Bounds on an excitation energy: one C–C σ bond and one C–O σ bond of 1,2-dioxetane

1,2-dioxetane (C₂H₄O₂, SMILES C1COO1, with its heavy atoms numbered from the left). Bond lengths in Å: C1–C2 1.52; C1–O4 1.44. We keep 4 electrons in 4 localized RHF/6-31G* orbitals, and freeze the other 28. Filled in the mean field: 1 = σ(C1–O4), 2 = σ(C1–C2). Empty: 3 = σ*(C1–O4), 4 = σ*(C1–C2).
H = Σ h_pq E_pq + ½ Σ (pq|rs) (E_pq E_rs − δ_qr E_ps), where E_pq = a†_p↑ a_q↑ + a†_p↓ a_q↓. It is defined by these rounded integrals, in millihartree, with h_pq = h_qp and (pq|rs) = (qp|rs) = (rs|pq). Any others are small, and are set to zero.
h11 = −2590, h22 = −2285, h33 = −1553, h44 = −1336, h12 = −182, h13 = −31, h14 = −45, h23 = −82, h24 = −142, h34 = −11
(11|11) = 832, (11|22) = 406, (11|33) = 681, (11|44) = 404, (22|22) = 717, (22|33) = 441, (22|44) = 635, (33|33) = 647, (33|44) = 444, (44|44) = 616
(12|12) = 11, (13|13) = 176, (14|14) = 12, (23|23) = 21, (24|24) = 153, (34|34) = 25
(11|12) = 27, (11|13) = −105, (11|14) = 2, (11|23) = 37, (11|24) = 75, (11|34) = 37, (22|12) = 13, (22|13) = 75, (22|14) = 26, (22|23) = 14, (22|34) = 14, (33|12) = 18, (33|13) = −19, (33|23) = 22, (33|24) = 102, (33|34) = 18, (44|12) = 10, (44|13) = 79, (44|14) = 21, (44|23) = 9, (44|34) = 8
(12|13) = 6, (12|14) = 9, (12|23) = 14, (12|24) = 9, (12|34) = 13, (13|14) = 14, (13|23) = −4, (13|24) = 38, (13|34) = −11, (14|23) = 12, (14|24) = −3, (14|34) = 14, (23|24) = 2, (23|34) = 21, (24|34) = −4

How far is the second singlet level above the first, and what is that state made of? Answer with proved bounds. The answer is for this Hamiltonian, not the real molecule. The exact low levels and their states were computed first, by diagonalization. No proof relies on them, but they were used to pose the problem, and help to choose where to start, which bounds to try or keep and when to stop. A ket such as |2ud0⟩ is the normalized, spin-adapted configuration with those occupations n1, n2, …, where u and d are single electrons that raise and lower the running spin by ½ (Condon–Shortley phases, creators in orbital order). Numbers are shown rounded, so 0.00 need not be exactly zero, and bounds are rounded outwards. Any number whose inputs aren't all shown comes from unrounded values, and a list of the lowest or largest may stop within a tie.

Setting up
E₁ ≤ E₂ ≤ … are the levels of H on the 20 singlet configurations of 4 electrons.
Measure energies from ⟨2200|H|2200⟩ = 2h11 + 2h22 + (11|11) + (22|22) + 4(11|22) − 2(12|12) = −2·2590 − 2·2285 + 832 + 717 + 4·406 − 2·11 = −6599. The mean field of |2200⟩, F_pq = h_pq + Σ_r n_r [(pq|rr) − ½(pr|rq)], has F11 = −957, F22 = −767, F33 = 494, F44 = 577, F12 = −142 and F34 = 75, with the rest at most 1 in size.
The lowest diagonal energies:
  |2200⟩ at 0
  ⟨2ud0|H|2ud0⟩ = F33 − F22 − (22|33) + 2(23|23) = 494 + 767 − 441 + 2·21 = 862 (σ(C1–C2) → σ*(C1–O4))
  ⟨2u0d|H|2u0d⟩ = F44 − F22 − (22|44) + 2(24|24) = 577 + 767 − 635 + 2·153 = 1015 (σ(C1–C2) → σ*(C1–C2))
  |u2d0⟩ at 1122, |u20d⟩ at 1154

A lower bound on E₃
Onsager's argument, a short sum of squares and the bootstrap with a penalty were tried first, but gave no gap wide enough to keep. Bounds on E₃, E₄, E₅ and E₆ were sought with four model spaces from a greedy search, and the one below was picked for a wide gap, favouring fewer states to follow. Gershgorin's theorem, with positive weights w, comes from a square (w_g c_f ± w_f c_g)² in the amplitudes of each two coupled configurations. Outside a chosen model space, it puts H above the diagonal matrix G_f = H_ff − R_f/w_f, with R_f = Σ |H_fg| w_g over the others outside. If the model space has m configurations, then by min-max level m + 1 is at least the lowest row G_f.
Take |2200⟩ and |2ud0⟩ as the model space. Equal weights give:
  |2u0d⟩: 1015 − (176 to |0u2d⟩ + 126 to |u20d⟩ + 64 to |u0d2⟩ + 173 to 12 others) = 476
  |u2d0⟩: 1122 − (153 to |u0d2⟩ + 121.6 to |0220⟩ + 66 to |u20d⟩ + 262.6 to 12 others) = 519
  |u20d⟩: 1154 − (198 to |02ud⟩ + 126 to |2u0d⟩ + 85 to |ud02⟩ + 246 to 12 others) = 499
The other 15 rows are at least 701. So E₃ ≥ 476. No weights can lift every row above a configuration's second-order energy, the lowest root of t = H_ff − Σ H_fg²/(H_gg − t), since each neighbour g needs w_g ≥ |H_fg| w_f/(H_gg − t). The lowest root, for |2u0d⟩, is t = 1015 − 126²/(1154 − t) − 63²/(1122 − t) − 176²/(3031 − t) − … = 912. The true limit for weights is 853 (computed), the lowest level outside the model space if every coupling is made negative. To reach a target t, start at w = 1 and keep raising each weight to the first whole number above R_f/(H_ff − t).
Take the target t = 840, which bisection finds to be the highest multiple of 10 that weights of up to 40 reach. Four rows fall short, the worst needing 539/175 = 3.1 for |2u0d⟩, 603/282 = 2.1 for |u2d0⟩ and 655/314 = 2.1 for |u20d⟩. The weights settle at 31 for |2u0d⟩; 23 for |u20d⟩; 19 for |u2d0⟩; 6 for |udud⟩; 5 for |02ud⟩; 2 to 4 for 12 more; 1 elsewhere. For example:
  |2u0d⟩: 1015 − (126·23 to |u20d⟩ + 63·19 to |u2d0⟩ + 1244 to 13 others)/31 = 843
  |u20d⟩: 1154 − (126·31 to |2u0d⟩ + 66·19 to |u2d0⟩ + 1952 to 13 others)/23 = 845
So E₃ ≥ 840.

Trial states for E₁ and E₂
The eigenvalues θ₁ ≤ θ₂ ≤ … of H in a trial space of selected configurations (Ritz values) bound the levels from above. Their unit vectors φ_k, with the largest coefficient positive, have residuals r_k = (H − θ_k)φ_k outside that space. Select |2200⟩ and |2ud0⟩, and follow two states. Their matrix's lower triangle:
  |2200⟩: 0
  |2ud0⟩: 0, 862
Then θ = (0.0, 862.0) and |r|² = (59950, 46500). Here φ₁ = 1.00|2200⟩; φ₂ = 1.00|2ud0⟩. Lehmann's bound is Temple's for m states at once. If level m + 1 is at least β > θ_m, then levels 1 to m are at least the eigenvalues, in order, of the matrix L_kl = θ_k δ_kl − r_k·r_l/√((β − θ_k)(β − θ_l)). With β = 840, which isn't above θ₂, there's no bound yet.
Large residuals:
  |2u0d⟩: H_ff = 1015, r₁ = −1.4, r₂ = 65
  |20ud⟩: H_ff = 1813, r₁ = 2.8, r₂ = 122
  |2002⟩: H_ff = 1787, r₁ = 153, r₂ = −5.7
  |u2d0⟩: H_ff = 1122, r₁ = 0, r₂ = 116
  |ud20⟩: H_ff = 1729, r₁ = 5.7, r₂ = 108
  |0220⟩: H_ff = 2009, r₁ = 176, r₂ = −8.5
Add all but |2u0d⟩ and |2002⟩, the best four of these for the windows on E₁ and E₂. Then θ = (−15.7, 793.7) and |r|² = (28200, 10400). With β = 840, L11 = −15.68 − 28200/855.7 = −48.64, L22 = 793.7 − 10360/46.3 = 570 and L12 = 4330/√(855.7·46.3) = 22. Its eigenvalues give E₁ ≥ −49.5 and E₂ ≥ 570. Choosing by |r₂| gives θ = (0.0, 786.8), |r|² = (60100, 13400), E₁ ≥ −74.6, E₂ ≥ 537.0. From here, aim for a window of at most 1 on E₂ − E₁.
Large residuals:
  |2u0d⟩: H_ff = 1015, r₁ = −0.95, r₂ = 39
  |2020⟩: H_ff = 2164, r₁ = 22, r₂ = 22
  |2002⟩: H_ff = 1787, r₁ = 152, r₂ = −14
  |udud⟩: H_ff = 1701, r₁ = −50, r₂ = 52
  |u02d⟩: H_ff = 2679, r₁ = −2.9, r₂ = −36
  |u0d2⟩: H_ff = 2916, r₁ = 1.4, r₂ = −49
  |0u2d⟩: H_ff = 3031, r₁ = −4.5, r₂ = −32
This step's goal is to bring the window on E₂ below 0.46. Steps of up to six configurations were tried, but the best of each size falls short of that, so settle for a smaller one. Add all but |2u0d⟩ and |2020⟩, the best five of these for the windows on E₁ and E₂. Then θ = (−29.91, 788.13) and |r|² = (2640, 3720). With β = 840, L11 = −29.906 − 2637/870 = −32.937, L22 = 788.132 − 3720/51.9 = 716 and L12 = 145/√(870·51.9) = 0.68. Its eigenvalues give E₁ ≥ −32.94 and E₂ ≥ 716. Choosing by |r₂| gives θ = (−17.15, 779.49), |r|² = (25100, 2760), E₁ ≥ −46.49, E₂ ≥ 734.0.
The largest |r| are 42 on |2u0d⟩, 29 on |0022⟩ and 26 on |uudd⟩. This step's goal is to bring the window on E₂ below 0.46. Cuts on |r| at 10, 5, 3 and 2 were tried but passed over, for making a trial state all but exact. Of the others that were tried (30 and 20), none meets the goal, so take the one that adds most. Add all above 20, and then any whose new residuals are above it, which takes the trial space from 11 to 18 configurations. Then θ = (−30.965, 774.264) and |r|² = (159, 172). With β = 840, L11 = −30.9647 − 159/871 = −31.147, L22 = 774.264 − 172/65.7 = 771.646 and L12 = 100/√(871·65.7) = 0.42. Its eigenvalues give E₁ ≥ −31.148 and E₂ ≥ 771.64. Stop short of the aim, a window of at most 1 on E₂ − E₁, as at most two more configurations could mix in.

Result
E₂ lies in [771.64, 774.264] and E₁ lies in [−31.148, −30.964]. So the excitation energy, E₂ − E₁, is between 771.64 + 30.964 = 802.604 and 774.264 + 31.148 = 805.412, or in [21.839, 21.917] eV. Diagonalization gives E₂ − E₁ = 805.21 (computed).

The state of E₂
Here φ₁ = 0.99|2200⟩ − 0.09|0220⟩ − 0.08|2002⟩ + 0.03|udud⟩ + …; φ₂ = 0.89|2ud0⟩ − 0.30|u2d0⟩ − 0.26|2u0d⟩ − 0.12|20ud⟩ + …. As E₁ ≤ −30.964 and E₃ ≥ 840, every other level is at least 65.7 from θ₂. The part of φ₂ on those levels is then at most |r| over that distance, so φ₂ is within arcsin(13.1/65.7) = 0.21 radians of the true state. Angles obey the triangle inequality, so in the true state these configurations have the weights:
  |2ud0⟩: cos²(arccos 0.892 ± 0.21), in [0.60, 0.94]
  |u2d0⟩: cos²(arccos 0.304 ± 0.21), in [0.00, 0.25]
  |2u0d⟩: cos²(arccos 0.256 ± 0.21), in [0.00, 0.21]

A second case: 5 electrons in a doublet, with the same Hamiltonian

How far is the second doublet level above the first, and what is that state made of? Answer with proved bounds. Again the exact levels and states were used to pose the problem, and help to choose where to start, which bounds to try or keep and when to stop.

Setting up
E₁ ≤ E₂ ≤ … are the levels of H on the 20 doublet configurations of 5 electrons.
Measure energies from ⟨22u0|H|22u0⟩ = 2h11 + 2h22 + h33 + (11|11) + (22|22) + 4(11|22) + 2(11|33) + 2(22|33) − 2(12|12) − (13|13) − (23|23) = −2·2590 − 2·2285 − 1553 + 832 + 717 + 4·406 + 2·681 + 2·441 − 2·11 − 176 − 21 = −6105. The mean field of |22u0⟩ has F11 = −364, F22 = −336.5, F33 = 817.5, F44 = 1008.5, F12 = −122, F13 = −9.5, F23 = 11, F24 = 90.5 and F34 = 84, with the rest at most 5.5 in size.
The lowest diagonal energies:
  |22u0⟩ at 0
  ⟨220u|H|220u⟩ = F44 − F33 + ½(33|33) − (33|44) + ½(34|34) = 1008.5 − 817.5 + ½·647 − 444 + ½·25 = 83 (σ*(C1–O4) → σ*(C1–C2))
  ⟨2udu|H|2udu⟩ = F44 − F22 − (22|44) + 1.5(23|23) + ½(24|24) = 1008.5 + 336.5 − 635 + 1.5·21 + ½·153 = 818 (σ(C1–C2) → σ*(C1–C2))
  |u220⟩ at 912, |u2ud⟩ at 923.5

A lower bound on E₃
Bounds on E₃, E₄, E₅ and E₆ were sought with 23 choices of the squares to drop, and the one below was picked for a wide gap, favouring fewer states to follow. For any occupations ν, put ρ_pp = n_p − ν_p and, for p < q, ρ_pq = E_pq + E_qp. With a and b running over these pairs, H = c + Σ u_a ρ_a + W, where W = ½ Σ (a|b) ρ_a ρ_b and u_pq = h_pq + Σ_r [ν_r (pq|rr) − ½(pr|rq)]. Any part of W with a positive definite matrix is a sum of squares and can be dropped, as in Onsager's argument.
Take ν from |22u0⟩, so that u_pq = F_pq + ½ Σ_r (ν_r − 1)(pr|rq):
  u11 = −364 + ½(832 + 11 − 12) = 51.5
  u22 = −336.5 + ½(11 + 717 − 153) = −49
  u33 = 817.5 + ½(176 + 21 − 25) = 903.5
  u44 = 1008.5 + ½(12 + 153 − 616) = 783
  u12 = −122 + ½(27 + 13 + 3) = −100.5
  u13 = −9.5 + ½(−105 + 14 − 14) = −62
  u14 = 0.5, u23 = 23, u24 = 95, u34 = 88
There W has the mean ½ Σ (pq|pq)⟨ρ_pq²⟩ = ½·176 + 12 + ½·21 + 153 + ½·25 = 276, so c = −276. The matrix (a|b) is positive definite, by an exact check, so W ≥ 0. That leaves the one-electron operator −1184.5 + Σ u_pq E_pq. Rotating the orbitals to diagonalize u turns its diagonal into 105.7, −118.9, 958.3 and 743.9. The lowest fillings in this sector:
  2201, one doublet: −1184.5 + 2·105.73 − 2·118.9 + 743.9 = −466.9
  2210, one doublet: −466.9 + 958.3 − 743.9 = −252.5
  1202, one doublet: −466.9 − 105.7 + 743.9 = 171.3
  1211, two doublets: −466.9 − 105.73 + 958.25 = 385.6
So E₁ ≥ −467, E₂ ≥ −253 and E₃ ≥ 171.

Trial states for E₁ and E₂
Select |22u0⟩ and |220u⟩, and follow two states. Their matrix's lower triangle:
  |22u0⟩: 0
  |220u⟩: 75, 83
Then θ = (−44.2, 127.2) and |r|² = (48700, 41500). Here φ₁ = 0.86|22u0⟩ − 0.51|220u⟩; φ₂ = 0.86|220u⟩ + 0.51|22u0⟩. With β = 171, L11 = −44.2 − 48700/215.2 = −270.5, L22 = 127.22 − 41530/43.8 = −821 and L12 = 2820/√(215.2·43.8) = 29. Its eigenvalues give E₁ ≥ −823 and E₂ ≥ −269. From here, aim for a window of at most 1 on E₂ − E₁.
Large residuals:
  |2u20⟩: H_ff = 1047, r₁ = −8.3, r₂ = −0.86·21 − 0.51·22 = −29
  |2uud⟩: H_ff = 954, r₁ = −0.86·124 − 0.51·4.9 = −109, r₂ = −59
  |20u2⟩: H_ff = 1789, r₁ = 0.86·153 + 0.51·2 = 133, r₂ = 76
  |u2du⟩: H_ff = 1238.5, r₁ = −65, r₂ = 0.86·102 − 0.51·16 = 80
  |udu2⟩: H_ff = 1837.5, r₁ = −14, r₂ = 0.86·35.4 + 0.51·4.2 = 33
  |022u⟩: H_ff = 2159, r₁ = −101, r₂ = 0.8614·176 − 0.51·14 = 144.5
This step's goal is to bring the window on E₁ below 0.46. Steps of up to six configurations were tried, but the best of each size falls short of that, so settle for a smaller one. Add all but |2u20⟩ and |udu2⟩, the best four of these for the windows on E₁ and E₂. Then θ = (−70.9, 106.5) and |r|² = (2720, 5400). With β = 171, L11 = −70.945 − 2716/242 = −82.17, L22 = 106.5 − 5400/64.5 = 23 and L12 = −723/√(242·64.5) = −5.8. Its eigenvalues give E₁ ≥ −82.5 and E₂ ≥ 23.
Large residuals:
  |2u20⟩: H_ff = 1047, r₁ = 1.6, r₂ = −23
  |202u⟩: H_ff = 1993, r₁ = −8.1, r₂ = 20
  |u220⟩: H_ff = 912, r₁ = 13, r₂ = 22
  |u202⟩: H_ff = 1437, r₁ = −4.0, r₂ = −23
  |uu2d⟩: H_ff = 1861.5, r₁ = −26, r₂ = −15
  |ud2u⟩: H_ff = 1718.5, r₁ = 19, r₂ = 31
  |uud2⟩: H_ff = 2012.5, r₁ = −12, r₂ = 25
  |udu2⟩: H_ff = 1837.5, r₁ = −2.6, r₂ = 37
This step's goal is to bring the window on E₂ below 0.46. Steps of up to six configurations were tried, but the best of each size falls short of that. Add all but |uu2d⟩ and |uud2⟩, the best six of these for the windows on E₁ and E₂. Then θ = (−71.4, 102.6) and |r|² = (2150, 1250). With β = 171, L11 = −71.39 − 2148/242.4 = −80.25, L22 = 102.64 − 1255/68.4 = 84.3 and L12 = −362/√(242.4·68.4) = −2.8. Its eigenvalues give E₁ ≥ −80.3 and E₂ ≥ 84.3. Choosing by |r₂| gives θ = (−71.4, 102.9), |r|² = (2070, 1690), E₁ ≥ −80.1, E₂ ≥ 78.0.
The largest |r| are 27 on |uu2d⟩, 23 on |2udu⟩ and 22 on |uud2⟩. Totals above each cut:
  above 20: three configurations, gain 1.1, 0.47, share 67%, 65%
  above 10: six configurations, gain 1.6, 0.90, share 99%, 94%
  above 2: eight configurations, gain 1.6, 0.92, share 100%, 100%
Here the gains are second-order estimates, and the shares are parts of |r|², for each state in turn. This step's goal is to bring the window on E₂ below 0.46. Of the cuts on |r| that were tried (20, 10 and 5), take the highest that meets the goal. Add all above 5, which takes the trial space from 12 to 19 configurations. Then θ = (−73.0043, 101.7020) and |r|² = (18.0, 1.44). With β = 171, L11 = −73.0043 − 18.0/244 = −73.078, L22 = 101.702001 − 1.44/69.3 = 101.6812 and L12 = −5.09/√(244·69.3) = −0.039. Its eigenvalues give E₁ ≥ −73.079 and E₂ ≥ 101.6812.

Result
E₂ lies in [101.6812, 101.7021] and E₁ lies in [−73.079, −73.0043]. So the excitation energy, E₂ − E₁, is between 101.6812 + 73.0043 = 174.6855 and 101.7021 + 73.079 = 174.7811, or in [4.7534, 4.7561] eV. Diagonalization gives E₂ − E₁ = 174.712 (computed).

The state of E₂
Here φ₁ = 0.86|22u0⟩ − 0.49|220u⟩ + 0.10|2uud⟩ − 0.06|20u2⟩ + …; φ₂ = 0.86|220u⟩ + 0.49|22u0⟩ − 0.07|022u⟩ − 0.06|u2du⟩ + …. As E₁ ≤ −73.0043 and E₃ ≥ 171, every other level is at least 69.2 from θ₂. The part of φ₂ on those levels is then at most |r| over that distance, so φ₂ is within arcsin(1.20/69.298) = 0.018 radians of the true state. Angles obey the triangle inequality, so in the true state these configurations have the weights:
  |220u⟩: cos²(arccos 0.8624 ± 0.018), in [0.727, 0.760]
  |22u0⟩: cos²(arccos 0.4881 ± 0.018), in [0.223, 0.254]